Handy–Bessis bounds for the potential 1/r⁴ + 0.5r² (four dimensions, ℓ = 1)

A particle in four dimensions has H = ½p² + V(r), with V = 1/r⁴ + 0.5r² and ħ = m = 1. Its angular momentum is ℓ = 1. Bound the lowest level of this sector, E₀.

Bounds, including derived ones, are rounded outwards (lower ones down, upper ones up). Widths come from the printed numbers.

The reduced radial function u obeys −0.5u″ + Uu = Eu, with U = r⁻⁴ + 1.875r⁻² + 0.5r², and vanishes at the origin faster than any power. The lowest state has no node, so μₜ = ∫rᵗu dr are the moments of a positive measure. For a test function h, (H − E)h = R with
  R = −0.5h″ + (0.5r² + 1.875r⁻² + r⁻⁴ − E)h.
At E = E₀, ∫Ru dr = 0. Taking h = rᵗ for any integer t gives
  0.5μₜ₊₂ − Eμₜ − 0.125(2t + 3)(2t − 5)μₜ₋₂ + μₜ₋₄ = 0
With μ₀ = 1, in terms of E, μ₁, μ₋₁, μ₂, μ₋₂ and μ₃,
  μ₋₄ = E − 0.5μ₂ − 1.875μ₋₂
  μ₋₅ = (−32μ₁ − 56Eμ₁ + 105μ₋₁ + 64Eμ₋₁ + 28μ₃)/64
  μ₋₃ = Eμ₁ − 1.875μ₋₁ − 0.5μ₃
  μ₋₆ = (−32 + 72E − 36μ₂ − 135μ₋₂ + 64Eμ₋₂)/64

Their Hankel matrix must be positive, also when weighted by r. Where that fails, some h has R > 0, which the integral above forbids at E₀. At E = 2.9,
  h = r³ − 8r² + 21.4r − 21.74 + 11.3r⁻¹ − 3r⁻² + 0.4r⁻³
  h″ = 6r − 16 + 22.6r⁻³ − 18r⁻⁴ + 4.8r⁻⁵
  R = 0.5r⁵ − 4r⁴ + 7.8r³ + 12.33r² − 57.535r + 54.546 + 8.555r⁻¹ − 40.0625r⁻² + 30.1275r⁻³ − 18.365r⁻⁴ + 9.65r⁻⁵ − 3r⁻⁶ + 0.4r⁻⁷
R is positive for r > 0, with minimum 0.037 at r ≈ 1.63. As h > 0 too, the local energy E + R/h exceeds E, and E₀ > 2.9 (Barta).
At E = 3.8,
  h = r⁴ − 14r³ + 74.3r² − 186r + 232 − 158r⁻¹ + 60.5r⁻² − 12r⁻³ + r⁻⁴
  h″ = 12r² − 84r + 148.6 − 316r⁻³ + 363r⁻⁴ − 144r⁻⁵ + 20r⁻⁶
  R = 0.5r⁶ − 7r⁵ + 33.35r⁴ − 39.8r³ − 170.465r² + 643.55r − 785.3375 + 231.65r⁻¹ + 279.9r⁻² − 278.65r⁻³ + 160.1375r⁻⁴ − 108.5r⁻⁵ + 52.375r⁻⁶ − 12r⁻⁷ + r⁻⁸
R is positive for r > 0, with minimum 0.11 at r ≈ 1.18. Here h changes sign at r ≈ 0.805 and 3.23. Kept only where h < 0, so that hR < 0, the test function is a trial state of energy below E, so E₀ < 3.8.
The table has the best bounds found as more moments are used, each with an exactly checked h. Diagonalization guides the search for E. The interval's width is relative to the first excitation energy in this sector, E₁ − E₀ ≈ 2.11.

moments | matrix size | E₀ | width | seconds
r⁻⁴ to r² | 4 | ≥ 2.1 | — | 0.02
r⁻⁵ to r³ | 5 | ≥ 2.1 | — | 0.03
r⁻⁶ to r⁴ | 6 | ≥ 2.4 | — | 0.04
r⁻⁷ to r⁵ | 7 | [3.01, 12.9] | 4.7 | 0.09
r⁻⁸ to r⁶ | 8 | [3.01, 3.63] | 0.29 | 0.06
r⁻⁹ to r⁷ | 9 | [3.13, 3.51] | 0.18 | 0.07
r⁻¹¹ to r⁹ | 11 | [3.258, 3.313] | 0.026 | 0.1
r⁻¹³ to r¹¹ | 13 | [3.2920, 3.306] | 0.0066 | 0.1
r⁻¹⁵ to r¹³ | 15 | [3.2944, 3.2963] | 9.0×10⁻⁴ | 0.2
r⁻¹⁷ to r¹⁵ | 17 | [3.29510, 3.29540] | 1.4×10⁻⁴ | 0.2
r⁻²¹ to r¹⁹ | 21 | [3.2953388, 3.2953448] | 2.8×10⁻⁶ | 0.5

With moments from r⁻¹¹ to r⁹: without the matrix weighted by r, only E₀ ≥ 2.6 is found.

Let E* be the lowest level for ℓ = 2. With test functions h,
  R = −0.5h″ + (0.5r² + 4.375r⁻² + r⁻⁴ − E)h
  0.5μₜ₊₂ − Eμₜ − 0.125(2t + 5)(2t − 7)μₜ₋₂ + μₜ₋₄ = 0
  μ₋₄ = E − 0.5μ₂ − 4.375μ₋₂
  μ₋₅ = (−32μ₁ − 216Eμ₁ + 945μ₋₁ + 64Eμ₋₁ + 108μ₃)/64
  μ₋₃ = Eμ₁ − 4.375μ₋₁ − 0.5μ₃
At E = 3.7,
  h = r³ − 9r² + 28r − 35.9 + 23r⁻¹ − 7r⁻² + r⁻³
  h″ = 6r − 18 + 46r⁻³ − 42r⁻⁴ + 12r⁻⁵
  R = 0.5r⁵ − 4.5r⁴ + 10.3r³ + 15.35r² − 90.725r + 98.955 + 38.9r⁻¹ − 140.1625r⁻² + 101.925r⁻³ − 45.525r⁻⁴ + 21.375r⁻⁵ − 7r⁻⁶ + r⁻⁷
R is positive for r > 0, with minimum 0.095 at r ≈ 1.81. Also h > 0, so E* > 3.7.
Moments from r⁻²¹ to r¹⁹ put E* in [4.142710, 4.142727], and E* − E₀ in [0.8473652, 0.8473882].